A moment bootstrap for the Hubbard model with correlated hopping on the diamond lattice at n = 5/6

Spin-½ electrons move on an infinite three-dimensional lattice with sites A and B in each cell. Each cell's bonds, with the far end's cell offset in brackets, are A–B, B–A(1,0,0), B–A(0,1,0), B–A(0,0,1). Each site has four bonds.

  H = Σ_bonds [−t T_ij + κ(X_ij + X_ji)] + Σ_sites U d_i,

with T_ij = Σ_σ (c†_iσ c_jσ + h.c.), n_i = n_i↑ + n_i↓, d_i = n_i↑ n_i↓ and X_ij = Σ_σ (c†_iσ c_jσ + h.c.) n_i,−σ. Here t = 1, κ = 0.8 and U = 10. There are n = 5/6 electrons per site, or 5/3 per cell, and e is the ground-state energy per site. Which families of operators raise the lower bound on e most?

Bounds on e are rounded outwards (lower ones down, upper ones up), and a tiny safety margin can shift even round values. Gaps and percentages come from the rounded bounds.

For any operators O_a, the matrix ⟨O_a† O_b⟩ is positive semidefinite. The expectation values (moments) of a ground state averaged over the symmetries of H obey this. So the least energy of all symmetric moments that do, and that have the given density, is a lower bound, which a sum of squares certifies. Sites are named by position, so B100 is site B of cell (1,0,0). The equation of motion
  [c↑(A111), H] = −[c↑(B011) + c↑(B101) + c↑(B110) + c↑(B111)] + 0.8 n↓(B011) c↑(B011) + 0.8 n↓(B101) c↑(B101) + 0.8 n↓(B110) c↑(B110) + 10 n↓(A111) c↑(A111) + 0.8 n↓(B111) c↑(B111) + 0.8 [c†↓(B011) + c†↓(B101) + c†↓(B110) + c†↓(B111)] c↓(A111) c↑(A111) + 0.4 n(A111) [c↑(B011) + c↑(B101) + c↑(B110) + c↑(B111)] − 0.8(S(A111)·σ [c(B011) + c(B101) + c(B110) + c(B111)])↑
suggests which O to try, with S_i the spin at i and σ the Pauli matrices.

Positive density matrices on single bonds, kept throughout, give e ≥ −0.7500. At that optimum the amplitudes g = ⟨c†_i↑ c_j↑⟩ around a site have Σg² = 4 × 0.185² ≈ 0.137, within Pauli's limit ⟨n↑⟩(1 − ⟨n↑⟩) = 0.417 × 0.583 ≈ 0.243. Operators are taken from windows: those of radius 0 to 2, counted in bonds, around the sites A000 B000 A001 A010 hold 4, 14 and 38 sites. Taking as O every c_i and c†_i in the largest window gains nothing at this precision. That optimum has Σg² = 4 × 0.185² ≈ 0.137. The site is empty, spin up, spin down or doubly occupied with probabilities 0.175, 0.4085, 0.4085 and 0.008, for which Cauchy–Schwarz allows 0.4085(√0.175 + √0.008)² ≈ 0.105, so no state has these moments. Adding b_iσ = (2n_i,−σ − 1)c_iσ gives −0.7054. With windows of radius 0, 1 and 2 this bound is −0.7205, −0.7059 and −0.7054.

Upper bounds come from trial states. Uncorrelated sites, filled at random so as to minimize just the on-site terms, have energy 0. A Hartree–Fock state (local spins up to 0.42, a net spin of 0.42 per site) gives e ≤ −0.4656. Separate rods holding 3/4 of the bonds, in matrix-product states of bond dimension 50, give e ≤ −0.4239. A gap is the distance from a lower bound to −0.4656, relative to the energy 0.4656 gained over the uncorrelated sites.

Each round now tries every remaining family and keeps the best. One-site operators fill the window of radius 2, and the others that of radius 1, which has 13 bonds. Here a pair i, j is a bond; a triple i, j, k is any three connected sites; l is two bonds from i; ñ_i = n_i − 1. Adjoints and all spin components are included. The 4-site ρ is the density matrix of the sites A000 B000 A001 A010. A ground state also has ⟨[H, O]⟩ = 0, which is tried for number-conserving O of low degree whose equation needs no new moments. Trials above a size limit were skipped. Each entry is the rise of the rounded lower bound, in percent of the distance 0.2398 from −0.7054 to the upper bound, and 0 stands for anything under 0.05.
family | new moments at first | round 1 | round 2 | round 3 | round 4 | round 5 | round 6
{n_i, n_i², S_i, c†_i c_j} | 132 | 0.7 | 0 | 0 | 0 | 0 | 0
{c_i c_i, c_i c_j} | 43 | 0 | 0 | 0 | 0 | 0 | 0
ñ_i c_j | 78 | 0.2 | 2.8 | 1.9 | 0.3 | 0.3 | kept
S_i c_j | 96 | 8.9 | kept | kept | kept | kept | kept
c†_i c_j c_j | 78 | 0 | 0.1 | 0 | 0 | 0 | 0.2
S_i S_j | 20 | 1.2 | 0 | 0 | 0 | 0 | 0
ñ_i ñ_j | 8 | 0 | 0 | 0 | 0 | 0 | 0
S_i b_j | 96 | 4.8 | 28.6 | kept | kept | kept | kept
c†_i c_j c_k | 824 | 1.0 | 0.5 | not tried | not tried | not tried | not tried
c_i c_l | 64 | 0 | 0 | 0 | 0 | 0 | 0
S_i c_l | 299 | 0.1 | 4.3 | 3.1 | 1.6 | kept | kept
4-site ρ | 195 | 6.3 | 8.9 | 4.5 | kept | kept | kept
⟨[H, O]⟩ = 0 | 0 | no equations | no equations | no equations | 0.1 | 0.1 | 0.2
Once S_i c_j is in, the gain from S_i b_j grows from 4.8% to 28.6%. Once S_i c_j is in, the gain from S_i c_l grows from 0.1% to 4.3%. Most of what ñ_i c_j offered in round 3 is also supplied by 4-site ρ.

In the ladder each row adds to those above it. The last columns are some uncertified means at one optimum. Sums and limits use their unrounded values.
added | moments | largest matrix | seconds for this solve alone | lower bound | gap | d_i | T_ij | X_ij | S_i·S_j | Σg² | its Cauchy–Schwarz limit
bonds only | 10 | 4 | <0.1 | −0.7500 | 61% | 0.008 | 0.740 | 0.203 | −0.488 | 0.137 | 0.105
c_i | 25 | 38 | <0.1 | −0.7500 | 61% | 0.008 | 0.740 | 0.203 | −0.488 | 0.137 | 0.105
b_i | 58 | 76 | 0.1 | −0.7054 | 52% | 0.006 | 0.514 | 0.080 | −0.483 | 0.066 | 0.101
S_i c_j | 154 | 102 | 0.4 | −0.6840 | 47% | 0.001 | 0.395 | 0.029 | −0.142 | 0.039 | 0.083
S_i b_j | 299 | 128 | 1 | −0.6154 | 32% | 0.001 | 0.363 | 0.031 | −0.131 | 0.033 | 0.082
4-site ρ | 481 | 128 | 2 | −0.6047 | 30% | 0.001 | 0.352 | 0.028 | −0.104 | 0.031 | 0.081
S_i c_l | 1001 | 188 | 10 | −0.6008 | 29% | 0.001 | 0.347 | 0.026 | −0.100 | 0.030 | 0.081
ñ_i c_j | 1185 | 214 | 11 | −0.6001 | 29% | 0.001 | 0.347 | 0.026 | −0.106 | 0.030 | 0.081
c†_i c_j c_j | 1392 | 240 | 14 | −0.5996 | 29% | 0.001 | 0.347 | 0.027 | −0.106 | 0.030 | 0.081
A spin with four neighbours has Σ_j S_i·S_j ≥ −1.5. In the row 'b_i', a site holds a spin with probability 0.820, which allows −1.230, yet the sum is −1.932. The later rows respect this to 0.01.

From the bound −0.5996 after round 6, leaving out S_i c_j costs 0.0535; b_i costs 0.0494; c_i costs 0.0468; S_i b_j costs 0.0424; S_i c_l costs 0.0037; 4-site ρ costs 0.0030; ñ_i c_j costs 0.0011; c†_i c_j c_j costs 0.0005.

The gap 0.1340 of the best bound splits among the terms of H by the difference of their uncertified means:
term | coefficient per site | mean in the bound | in the best trial state | part of the gap
d_i | 10 | 0.0010 | 0.0000 | −0.010
T_ij | −2 | 0.3474 | 0.2328 | 0.229
X_ij | 3.2 | 0.0266 | 0.0000 | −0.085

Result: −0.5996 ≤ e ≤ −0.4656, a gap of 29%.